How many s, p, d, f and g electrons does Yb¹⁴⁺ have?

The ytterbium ion Yb¹⁴⁺ has 56 electrons and a fixed nucleus, with H = Σᵢ(−½∇ᵢ² − 70/rᵢ) + W (continuum, nonrelativistic, atomic units), where W sums 1/rᵢⱼ over 1540 pairs. Let n count the electrons with orbital angular momentum l. Bound ⟨n⟩ in an exact ground state, of energy E.

Bounds are rounded outwards (lower ones down, upper ones up). The gap and percentages come from the printed numbers.

The Hartree–Fock determinant [Kr] 4d¹⁰ 4f¹⁰ ⁵I gives E ≤ −13328. So for any number t, a lower bound L on H + tn gives, in the ground state, t⟨n⟩ ≥ L − E ≥ L + 13328. Smearing the 56 electrons to Gaussians of width s lowers their repulsion, and their difference from a screening charge (charges q shaped like exp(−r²/a²)) has a positive Coulomb energy. Dropping that square gives Onsager's inequality W ≥ Σᵢu(rᵢ) − D, with u(r) = maxₛ[Σq erf(r/√(a² + s²))/r − 1/(√(2π)s)] and D = ΣΣqq′/√(π(a² + a′²)). That leaves independent electrons, whose lowest levels we add up. At t = 0, (q, a) = (1.7, 0.021), (6, 0.061), (16.5, 0.16), (31.4, 0.46) gives D ≤ 4640.48 (the unrounded sum of self-energies near 54.9, 235, 679, 855 and cross terms near 178, 196, 131, 652, 458, 1200). At a few radii, with one term for each Gaussian and the smeared electron's self-energy last, adding the terms as rounded:

r | best s | u(r) | screened charge 70 − ru
0.01 | 0.015 | 71 + 107 + 116 + 77 − 27 = 344 | 66.6
0.02 | 0.017 | 60 + 103 + 115 + 77 − 23 = 332 | 63.4
0.05 | 0.026 | 32.8 + 85.6 + 111.3 + 76.6 − 15.3 = 291.0 | 55.5
0.1 | 0.040 | 17.0 + 56.8 + 100.5 + 75.6 − 10.0 = 239.9 | 46.0
0.2 | 0.067 | 8.5 + 29.9 + 74.0 + 71.8 − 6.0 = 178.2 | 34.4
0.5 | 0.15 | 3.40 + 12.00 + 32.96 + 53.76 − 2.66 = 99.46 | 20.3
1 | 0.35 | 1.70 + 6.00 + 16.50 + 30.95 − 1.14 = 54.01 | 16.0

Lower bounds on the filled levels of −½∇² − 70/r + u are 1s² −2121.03, 2s² −358.14, 2p⁶ −344.43, 3s² −90.55, 3p⁶ −84.01, 3d¹⁰ −71.49, 4s² −27.10, 4p⁶ −24.33, 4d¹⁰ −19.21, 4f¹⁰ −12.46, so E ≥ −8941.86 − 4640.48 ≥ −13583. That gap, 255 or 1.9% of the upper bound's size, gets divided by t, so t can't be small, while a large t distorts the atom.

The term tn shifts every level of one l by t, so t > 0 bounds the count from below and t < 0 from above. Each time the screening is refitted and the levels are refilled. An l that the determinant leaves empty is only lowered. The table has the best t tried from a round series, and, if that gives information, a smaller and a larger one.

l | t | L | count
s | 150 | −12796 | ≥ 3.5
s | 300 | −12196 | ≥ 3.7
s | 700 | −11285 | ≥ 2.9
s | −15 | −13758 | ≤ 28.7
s | −30 | −14028 | ≤ 23.4
s | −70 | −15220 | ≤ 27.1
p | 30 | −13149 | ≥ 5.9
p | 70 | −12669 | ≥ 9.4
p | 150 | −12128 | ≥ 8.0
p | −15 | −13948 | ≤ 41.4
p | −30 | −14422 | ≤ 36.5
p | −70 | −16000 | ≤ 38.2
d | 30 | −13202 | ≥ 4.2
d | 70 | −12811 | ≥ 7.3
d | 150 | −12732 | ≥ 3.9
d | −15 | −13980 | ≤ 43.5
d | −30 | −14457 | ≤ 37.7
d | −70 | −15975 | ≤ 37.9
f | 3000 | −13548 | ≥ −0.1 (no information)
f | −15 | −13774 | ≤ 29.8
f | −30 | −14135 | ≤ 26.9
f | −70 | −15255 | ≤ 27.6
g | −10 | −13591 | ≤ 26.3
g | −20 | −13685 | ≤ 17.9
g | −50 | −14396 | ≤ 21.4

With the s levels raised by 300, (q, a) = (1.8, 0.022), (6.3, 0.064), (14.6, 0.16), (32.8, 0.45) gives D ≤ 4558.66 and, per electron, the lower bounds 1s² −1826.09, 2p⁶ −348.06, 3p⁶ −85.80, 3d¹⁰ −73.57, 2s² −61.55, 4p⁶ −24.71, 4d¹⁰ −19.59, 4f¹⁴ −12.78, so H + tn ≥ −7637.22 − 4558.66 ≥ −12196. Compared with t = 0, the filling has 4 more in 4f, with 2 fewer in 3s and 2 fewer in 4s. Hence the s count is ≥ (−12196 + 13328)/300 ≥ 3.7.

With the p levels lowered by 30, (q, a) = (4.1, 0.032), (15.6, 0.12), (18, 0.33), (17.3, 1.3) gives D ≤ 3793.58 and, per electron, the lower bounds 1s² −2140.87, 2p⁶ −394.25, 2s² −378.13, 3p⁶ −133.35, 3s² −109.85, 3d¹⁰ −91.05, 4p⁶ −68.67, 5p⁶ −47.49, 4s² −41.48, 6p⁶ −39.05, 7p⁶ −35.44, 8p² −33.68, so H + tn ≥ −10628.02 − 3793.58 ≥ −14422. Compared with t = 0, the filling has 6 more in 5p, 6 more in 6p, 6 more in 7p and 2 more in 8p, with 10 fewer in 4d and 10 fewer in 4f. Hence the p count is ≤ (−14422 + 13328)/(−30) ≤ 36.5.

With the f levels lowered by 30, (q, a) = (2.3, 0.024), (8.4, 0.077), (25, 0.23), (19.9, 0.83) gives D ≤ 4196.04 and, per electron, the lower bounds 1s² −2133.48, 2s² −369.23, 2p⁶ −355.81, 3s² −99.67, 3p⁶ −93.26, 3d¹⁰ −81.03, 4f¹⁴ −49.34, 5f¹⁴ −38.42, so H + tn ≥ −9938.12 − 4196.04 ≥ −14135. Compared with t = 0, the filling has 4 more in 4f and 14 more in 5f, with 2 fewer in 4s, 6 fewer in 4p and 10 fewer in 4d. Hence the f count is ≤ (−14135 + 13328)/(−30) ≤ 26.9.

Taking the best rows, and that each count lies between 0 and 56:

l | determinant | certified
s | 2 + 2 + 2 + 2 | 3.7 to 23.4
p | 6 + 6 + 6 | 9.4 to 36.5
d | 10 + 10 | 7.3 to 37.7
f | 10 | 0.0 to 26.9
g | 0 | 0.0 to 17.9

The lower bounds account for 20.4 of the 56 electrons, or 36%. The table shows a positive mean count for s, p and d, and leaves that open for f and g.